Proving Temple's hypothesis for ¹Σ⁺, ³Σ⁺ and ³Π in Li₃H⁸⁺ (line with spacings R, 3R/2 and R, R = 1 bohr)

Two electrons move in the continuum around fixed nuclei: Li(1), Li(2), Li(3) and H lie on a line in that order, with spacings R, 3R/2 and R, where R = 1. In atomic units Ĥ = h₁ + h₂ + 1/r₁₂, with h = −∇²/2 − 3/r_Li(1) − 3/r_Li(2) − 3/r_Li(3) − 1/r_H. Energies omit the nuclear repulsion, 3/1 + 9/1 + 9/1.5 + 3/2.5 + 9/2.5 + 3/3.5 ≈ 23.657. The point group is C∞v, of whose rotations about the z axis only multiples of 45° are used to sort the states. In each of the sectors ¹Σ⁺ (totally symmetric), ³Σ⁺ and ³Π (transforming like x), the levels are E₀ ≤ E₁ ≤ …, with each multiplet counted once. How much repulsion must a bound on E₁ keep for Temple's inequality to bound E₀?

Bounds are rounded outwards (lower ones and ρ down, upper ones up). Gaps and widths come from the printed numbers, and the gaps are rounded up.

For a normalized ψ of K symmetrized correlated Gaussians, λ = ⟨Ĥ⟩ is an upper bound and r = (Ĥ − λ)ψ is the residual. If λ < ρ ≤ E₁, then (Ĥ − E₀)(Ĥ − ρ) ≥ 0, which gives Temple's E₀ ≥ λ − ‖r‖²/(ρ − λ). Even with half its kinetic energy, h is certified to stay above −16.9. So with T the electrons' kinetic energy and any s > 0, Ĥ + c ≥ (T + s)/2 for c = 33.8 + s/2. Dividing the product by Ĥ + c discounts the residual's short wavelengths, and gives the weighted bound E₀ ≥ λ − μ(ρ + c)/(ρ − λ) for a certified μ ≥ 2⟨r|(T + s)⁻¹|r⟩. Both norms are rounded up far enough to cover the rounding of λ.

The states of h below −2.36 are counted by the eigenvalues above 1 of its Birman–Schwinger kernel. Expanding that in 2024 Sturmians, with a bound on the rest, shows that eigenvalue number 27 is at most 0.992, so there are only 26: 10×σ + 5×π + 2×δ + φ. Gaussian orbitals |i⟩ approximate those, and 3×σ + 2×π more, marked °, allow for correlation. Bounds on their residuals prove h ≥ Σ eᵢ|i⟩⟨i| − 2.36(1 − P), where P projects on all 33. These are the main ones used below, with their radius about the centre of charge, their mean inverse distance from each kind of centre (which shows where they sit) and their e:

orbital | √⟨r²⟩ | ⟨1/r_Li(1)⟩ | ⟨1/r_Li(2)⟩ | ⟨1/r_Li(3)⟩ | ⟨1/r_H⟩ | e
1σ | 0.922 | 1.57 | 2.54 | 0.61 | 0.37 | −10.224
2σ | 1.22 | 0.79 | 0.77 | 2.59 | 0.86 | −8.762
3σ | 1.28 | 2.19 | 1.63 | 0.94 | 0.45 | −8.149
1π | 1.27 | 0.82 | 1.06 | 0.62 | 0.40 | −5.414
4σ | 1.5 | 0.61 | 1.03 | 1.02 | 0.90 | −5.003
2π | 1.6 | 0.64 | 0.69 | 0.85 | 0.58 | −4.451
7σ | 2.3 | 0.91 | 0.69 | 0.41 | 0.36 | −3.680
3π | 2.0 | 0.67 | 0.69 | 0.61 | 0.52 | −3.453
5π | 2.8 | 0.41 | 0.47 | 0.53 | 0.46 | −2.653
6π° | 1.9 | 0.65 | 0.70 | 1.11 | 0.57 | −1.857

Without repulsion a configuration has its bare energy, the sum of its e. A state with an electron outside P is only known to lie above −10.224 − 2.36 = −12.584, a ceiling on every bound from these orbitals. Bazley's projection restores part of the repulsion: by Cauchy–Schwarz, 1/r₁₂ is at least the operator that is (Q r₁₂ Q)⁻¹ on a set Q of configurations and 0 elsewhere, so that replacement lowers every level. A bound is set either by an eigenvalue of the matrix inside Q or by something left outside. Q starts from the lowest two configurations. Each later step adds the lowest one outside if that holds the bound down, and otherwise the one that gains most at that step. The first few give a certificate: with their bare energies D on a diagonal and a rounded matrix M ≥ Q r₁₂ Q, completing squares in D + M⁻¹ − x leaves as many negative ones as there are eigenvalues below x. That is done with the exact M⁻¹ and shown rounded, without terms under 0.0005, and rounding M and x can leave it a little below the table's row for the same configurations. The conclusions use each table's last row, and not these short certificates. Each table also shows how far below λ the two bounds on E₀ fall with that ρ, rounded up.

¹Σ⁺ has 13·14/2 (σ⊗σ) + 7·8/2 (π⊗π) + 2·3/2 (δ⊗δ) + 1·2/2 (φ⊗φ) = 123 configurations. With K = 256 (62 s), λ = −18.95741, ‖r‖² = 1.09, s = 5, c = 36.3 and μ = 4.42×10⁻⁵.

added to Q | its bare energy | ρ set by | ρ | ρ − λ | Temple gap | weighted gap
nothing |  | 1σ 2σ | −18.986 | −0.02859 | no bound | no bound
(1σ)² | −10.224 − 10.224 = −20.448 | 1σ 2σ | −18.986 | −0.02859 | no bound | no bound
1σ 2σ | −10.224 − 8.762 = −18.986 | 1σ 3σ | −18.373 | 0.58441 | 1.87 | 0.00136
1σ 3σ | −10.224 − 8.149 = −18.373 | Q's matrix | −18.348 | 0.60941 | 1.79 | 0.00131
1σ 4σ | −10.224 − 5.003 = −15.227 | Q's matrix | −18.332 | 0.62541 | 1.75 | 0.00127
(3σ)² | −8.149 − 8.149 = −16.298 | Q's matrix | −18.318 | 0.63941 | 1.71 | 0.00125
(2σ)² | −8.762 − 8.762 = −17.524 | Q's matrix | −18.310 | 0.64741 | 1.69 | 0.00123
all 123 |  | Q's matrix | −18.289 | 0.66841 | 1.64 | 0.00120

In this order it takes two configurations to lift ρ above λ. For the first three, with x = −18.349:

rows of M | rows of M⁻¹, to four decimals | diagonal of D + M⁻¹ − x
0.830  −0.114  0.171 | 1.2523  0.0371  −0.2057 | −0.8467
−0.114  1.601  −0.405 | 0.0371  0.6996  0.2862 | 0.0626
0.171  −0.405  0.968 | −0.2057  0.2862  1.1891 | 1.1651

The quadratic form is about 1.165(v₃ − 0.177v₁ + 0.246v₂)² − 0.883(v₁ − 0.099v₂)² + 0.0011v₂². Outside Q nothing is below (2σ)² at −17.524, so E₁ ≥ −18.349, against the table's −18.348.

³Σ⁺ has 13·12/2 (σ⊗σ) + 7·6/2 (π⊗π) + 2·1/2 (δ⊗δ) = 100 configurations. With K = 256 (64 s), λ = −18.359728, ‖r‖² = 0.962, s = 5, c = 36.3 and μ = 3.55×10⁻⁵.

added to Q | its bare energy | ρ set by | ρ | ρ − λ | Temple gap | weighted gap
nothing |  | 1σ 3σ | −18.373 | −0.013272 | no bound | no bound
1σ 2σ | −10.224 − 8.762 = −18.986 | 1σ 3σ | −18.373 | −0.013272 | no bound | no bound
1σ 3σ | −10.224 − 8.149 = −18.373 | Q's matrix | −17.557 | 0.802728 | 1.20 | 0.000829
3σ 4σ | −8.149 − 5.003 = −13.152 | Q's matrix | −17.549 | 0.810728 | 1.19 | 0.000822
1σ 7σ | −10.224 − 3.680 = −13.904 | Q's matrix | −17.543 | 0.816728 | 1.18 | 0.000816
2σ 4σ | −8.762 − 5.003 = −13.765 | Q's matrix | −17.539 | 0.820728 | 1.18 | 0.000812
3σ 7σ | −8.149 − 3.680 = −11.829 | Q's matrix | −17.535 | 0.824728 | 1.17 | 0.000808
all 100 |  | Q's matrix | −17.504 | 0.855728 | 1.13 | 0.000780

In this order it takes two configurations to lift ρ above λ. For the first three, with x = −17.55:

rows of M | rows of M⁻¹, to four decimals | diagonal of D + M⁻¹ − x
1.780  −0.220  −0.061 | 0.5754  0.1026  0.0253 | −0.8606
−0.220  1.271  −0.153 | 0.1026  0.8124  0.0651 | −0.0106
−0.061  −0.153  2.004 | 0.0253  0.0651  0.5047 | 4.9027

The quadratic form is about 4.903(v₃ + 0.005v₁ + 0.013v₂)² − 0.861(v₁ − 0.119v₂)² + 0.0007v₂². Outside Q nothing is below 2σ 3σ at −16.911, so E₁ ≥ −17.55, against the table's −17.549.

³Π has 13·7 (σ⊗π) + 7·2 (π⊗δ) + 2·1 (δ⊗φ) = 107 configurations. With K = 256 (96 s), λ = −14.79354, ‖r‖² = 0.650, s = 10, c = 38.8 and μ = 0.000114. This ψ also reaches ³Φ, which Bazley's bound puts above −12.584.

added to Q | its bare energy | ρ set by | ρ | ρ − λ | Temple gap | weighted gap
nothing |  | 1σ 2π | −14.675 | 0.11854 | 5.49 | 0.02321
1σ 1π | −10.224 − 5.414 = −15.638 | 1σ 2π | −14.675 | 0.11854 | 5.49 | 0.02321
1σ 2π | −10.224 − 4.451 = −14.675 | 2σ 1π | −14.176 | 0.61754 | 1.06 | 0.00455
2σ 1π | −8.762 − 5.414 = −14.176 | Q's matrix | −14.108 | 0.68554 | 0.949 | 0.00411
1σ 5π | −10.224 − 2.653 = −12.877 | Q's matrix | −14.096 | 0.69754 | 0.932 | 0.00404
1σ 3π | −10.224 − 3.453 = −13.677 | Q's matrix | −14.092 | 0.70154 | 0.927 | 0.00402
1σ 6π° | −10.224 − 1.857 = −12.081 | Q's matrix | −14.088 | 0.70554 | 0.922 | 0.00400
all 107 |  | Q's matrix | −14.065 | 0.72854 | 0.893 | 0.00388

Dropping the repulsion already gives ρ > λ. For the first three, with x = −14.109:

rows of M | rows of M⁻¹, to four decimals | diagonal of D + M⁻¹ − x
1.353  −0.208  −0.028 | 0.7528  0.0867  0.0161 | −0.7762
−0.208  1.824  −0.093 | 0.0867  0.5597  0.0300 | −0.0063
−0.028  −0.093  1.813 | 0.0161  0.0300  0.5534 | 0.4864

The quadratic form is about −0.776(v₁ − 0.112v₂ − 0.021v₃)² + 0.487(v₃ + 0.065v₂)² + 0.0013v₂². Outside Q nothing is below 1σ 3π at −13.677, so E₁ ≥ −14.109, against the table's −14.108.

Below, E₀ is enclosed by λ and the smallest gap. Separate Ritz calculations bound E₁ from above. The width of E₀'s enclosure is given relative to the ionization energy (the ion's ground energy, from a separate trial function, less this level's upper bound: −10.214 + 18.957 = 8.743 for ¹Σ⁺, −10.214 + 18.359 = 8.145 for ³Σ⁺, −10.214 + 14.793 = 4.579 for ³Π).

sector | leading configurations of E₀ → E₁ (uncertified) | E₀ | width | E₁ | E₁ − E₀
¹Σ⁺ | (1σ)² (92%) → 1σ 2σ (90%) | [−18.95861, −18.95741] | 0.014% | [−18.289, −18.243] | [0.668, 0.716]
³Σ⁺ | 1σ 2σ (97%) → 1σ 3σ (97%) | [−18.360508, −18.359728] | 0.0096% | [−17.504, −17.441] | [0.855, 0.920]
³Π | 1σ 1π (96%) → 1σ 2π (95%) | [−14.79742, −14.79354] | 0.085% | [−14.065, −14.020] | [0.728, 0.778]

The second Ritz value of ψ's Gaussians, −14.011 in ³Π, is above E₁ and would be a false ρ. The lowest triplet is ³Σ⁺, as the same methods give ³Π ≥ −14.79742, ³Δ ≥ −13.182 and at least −12.584 in every other sector.